Boundary terms in a cluster bound for the spinless model with two repulsions on the strained honeycomb lattice at n = 1/2

Spinless fermions move on an infinite two-dimensional lattice with sites A and B in each cell. Each cell's bonds, with the far end's cell offset in brackets, are of four types:
  α (zigzag chains): B–A(1,0), B–A(0,1), with t = 1, V = 2
  β (between chains): A–B, with t = 0.7, V = 1.4
  γ (farther pairs): A–A(1,0), B–B(1,0), A–A(0,1), B–B(0,1), with t = 0, V = 1
  δ (farther pairs): A–A(1,−1), B–B(1,−1), with t = 0, V = 1
Each site has nine bonds.

  H = Σ_bonds [−t T_ij + V q_i q_j],

with T_ij = c†_i c_j + h.c. and q_i = n_i − ½. There are n = 1/2 fermions per site, or 1 per cell, and e is the ground-state energy per site.

Take the cluster B01 A02 B02 B10 A11 B11 A12 A20 A21, with sites numbered 1 to 9 in that order. Sites are named by position, so B10 is site B of cell (1,0). Which equalities between the means of equivalent operators raise its lower bound on e most, starting from equal weights?

Bounds are rounded outwards (lower ones down, upper ones up). Gaps and percentages come from the printed numbers.

Averaging a ground state over the lattice's symmetries keeps its energy and gives equivalent terms equal means. All sites are equivalent. So if a cluster operator h has the same total coefficient, for each type of term, as one cell of H, then 2e = ⟨h⟩, which is at least the lowest level λ of h over all sectors of particle number. Particle–hole symmetry makes a chemical potential unnecessary. A cluster's means refer to the lowest state of h, or to a mixture if there are several. The cluster has the bonds α 12 15 37 45 48 67 69, β 23 56, γ 13 16 27 46 57 59 89, δ 14 25 36 58 79. Equal weights give
  h = −(2/7)(T_12 + T_15 + T_37 + T_45 + T_48 + T_67 + T_69) − 0.35(T_23 + T_56) + (4/7)(q_1 q_2 + q_1 q_3 + q_1 q_5 + q_1 q_6 + q_2 q_7 + q_3 q_7 + q_4 q_5 + q_4 q_6 + q_4 q_8 + q_5 q_7 + q_5 q_9 + q_6 q_7 + q_6 q_9 + q_8 q_9) + 0.7(q_2 q_3 + q_5 q_6) + 0.4(q_1 q_4 + q_2 q_5 + q_3 q_6 + q_5 q_8 + q_7 q_9),
and e ≥ −1.1568. The largest sector has 126 states. Some of the means that should agree are (uncertified)
  T_12 0.564, T_15 0.655, T_37 0.626, T_45 0.318, T_48 0.855, T_67 0.496, T_69 0.589;
  q_1 q_2 −0.084, q_1 q_5 −0.124, q_3 q_7 −0.108, q_4 q_5 −0.032, q_4 q_8 −0.222, q_6 q_7 −0.072, q_6 q_9 −0.128;
  T_23 0.669, T_56 0.479;
  q_2 q_3 −0.109, q_5 q_6 −0.046;
  q_1 q_3 −0.029, q_1 q_6 −0.031, q_2 q_7 −0.018, q_4 q_6 −0.057, q_5 q_7 −0.047, q_5 q_9 −0.032, q_8 q_9 −0.101;
  q_1 q_4 −0.003, q_2 q_5 −0.009, q_3 q_6 −0.018, q_5 q_8 0.007, q_7 q_9 0.001.

Upper bounds come from trial states. Uncorrelated sites, filled at random, have energy 0. A Hartree–Fock state with about equal densities on all sites gives e ≤ −0.9127. Separate strips holding 22/27 of the bonds, in matrix-product states of bond dimension 120, give e ≤ −0.9078. A gap is the distance from a lower bound to −0.9127, relative to the energy 0.9127 gained over the uncorrelated sites.

If operators F and G are equivalent in the lattice, a multiple of F − G may be added to h, and the best one forces ⟨F⟩ = ⟨G⟩. For the five types of operator whose means disagree most, among simple ones on up to three orbitals, imposing just the most violated relation gives
  T_48 − T_45, with mean 0.537: e ≥ −1.1313;
  T_49 − T_17, with mean 0.207: e ≥ −1.1503;
  q_4 q_5 − q_4 q_8, with mean 0.190: e ≥ −1.1270;
  T_23 − T_56, with mean 0.190: e ≥ −1.1535;
  T_24 − T_18, with mean 0.143: e ≥ −1.1548.
Each step below makes such trials and keeps the best, reoptimizing all coefficients. An arrow is a translation, and ~ another symmetry.
step | F | G | their sites | ⟨F⟩, ⟨G⟩ before | both after | lower bound | its rise as a share of the starting gap
1 | q_4 q_5 | q_4 q_8 | B10 A11 ~ B10 A20 | −0.032, −0.222 | −0.125 | −1.1270 | 12%
2 | q_2 q_7 | q_8 q_9 | A02 A12 ~ A20 A21 | −0.019, −0.108 | −0.051 | −1.1191 | 3.2%
3 | q_5 T_16 | q_3 T_27 | A11 B01 B11 ~ B02 A02 A12 | −0.108, −0.231 | −0.162 | −1.1071 | 4.9%
4 | T_12 | T_67 | B01 A02 → B11 A12 | 0.702, 0.467 | 0.581 | −1.1029 | 1.7%
5 | T_23 | T_56 | A02 B02 → A11 B11 | 0.653, 0.387 | 0.459 | −1.0885 | 5.9%
6 | T_48 | T_15 | B10 A20 → B01 A11 | 0.661, 0.500 | 0.608 | −1.0796 | 3.6%
7 | T_37 | T_67 | B02 A12 ~ B11 A12 | 0.678, 0.552 | 0.606 | −1.0768 | 1.1%
8 | q_2 T_36 | q_6 T_58 | A02 B02 B11 ~ B11 A11 A20 | 0.088, 0.028 | 0.053 | −1.0743 | 1.0%
9 | T_12 | T_69 | B01 A02 ~ B11 A21 | 0.606, 0.524 | 0.580 | −1.0725 | 0.7%

At step 3 the largest mismatch, 0.259 between T_69 and T_67, would have gained 0.0047, against 0.0120 for the one kept. Steps 3 and 8 bring in operators that h did not contain. Rounded to three decimals, the final certificate adds to h
  0.469(q_4 q_5 − q_4 q_8) + 0.401(q_2 q_7 − q_8 q_9) + 0.114(q_5 T_16 − q_3 T_27) + 0.106(T_12 − T_67) + 0.277(T_23 − T_56) + 0.202(T_48 − T_15) + 0.155(T_37 − T_67) + 0.153(q_2 T_36 − q_6 T_58) + 0.087(T_12 − T_69).
With 0, 1, 2, … fermions the lowest levels are about 2.85, 0.01, −1.43, −2.06, −2.145, −2.145, −2.06, −1.43, 0.01, 2.85. The proved minimum gives e ≥ −2.1450/2 = −1.0725.

Optimizing the weights of H's terms imposes 24 relations and gives −1.0589. Whole families add to that:
family | more relations | lower bound | share of that gap closed
+ T_ij | 6 | −1.0584 | 0.3%
+ q_i q_j | 8 | −1.0584 | 0.3%
+ the families on up to two orbitals together | 14 | −1.0581 | 0.5%
+ the families on up to three orbitals together | 91 | −1.0565 | 1.6%
The single families' largest mismatches at the optimized weights are T_18 −0.310 against T_39 −0.350; q_3 q_9 −0.020 against q_2 q_4 −0.030.
The last row includes 77 relations from families that were not tried alone. The last row took 16 s from a warm start, and the nine chosen relations reach 84% of its gain over their starting point.

The gap 0.1438 of the best bound splits among the terms of H by the difference of their uncertified means:
term | coefficient per site | mean in the bound | in the best trial state | part of the gap
T_ij on α bonds | −1 | 0.578 | 0.589 | −0.011
q_i q_j on α bonds | 2 | −0.111 | −0.087 | 0.048
T_ij on β bonds | −0.35 | 0.434 | 0.363 | 0.025
q_i q_j on β bonds | 0.7 | −0.024 | −0.033 | −0.006
q_i q_j on γ bonds | 2 | −0.050 | 0.000 | 0.100
q_i q_j on δ bonds | 1 | 0.012 | 0.000 | −0.012

Result: −1.0565 ≤ e ≤ −0.9127, a gap of 16%. The lower bound comes from adding the families on up to three orbitals together, by a separate certificate that is not shown.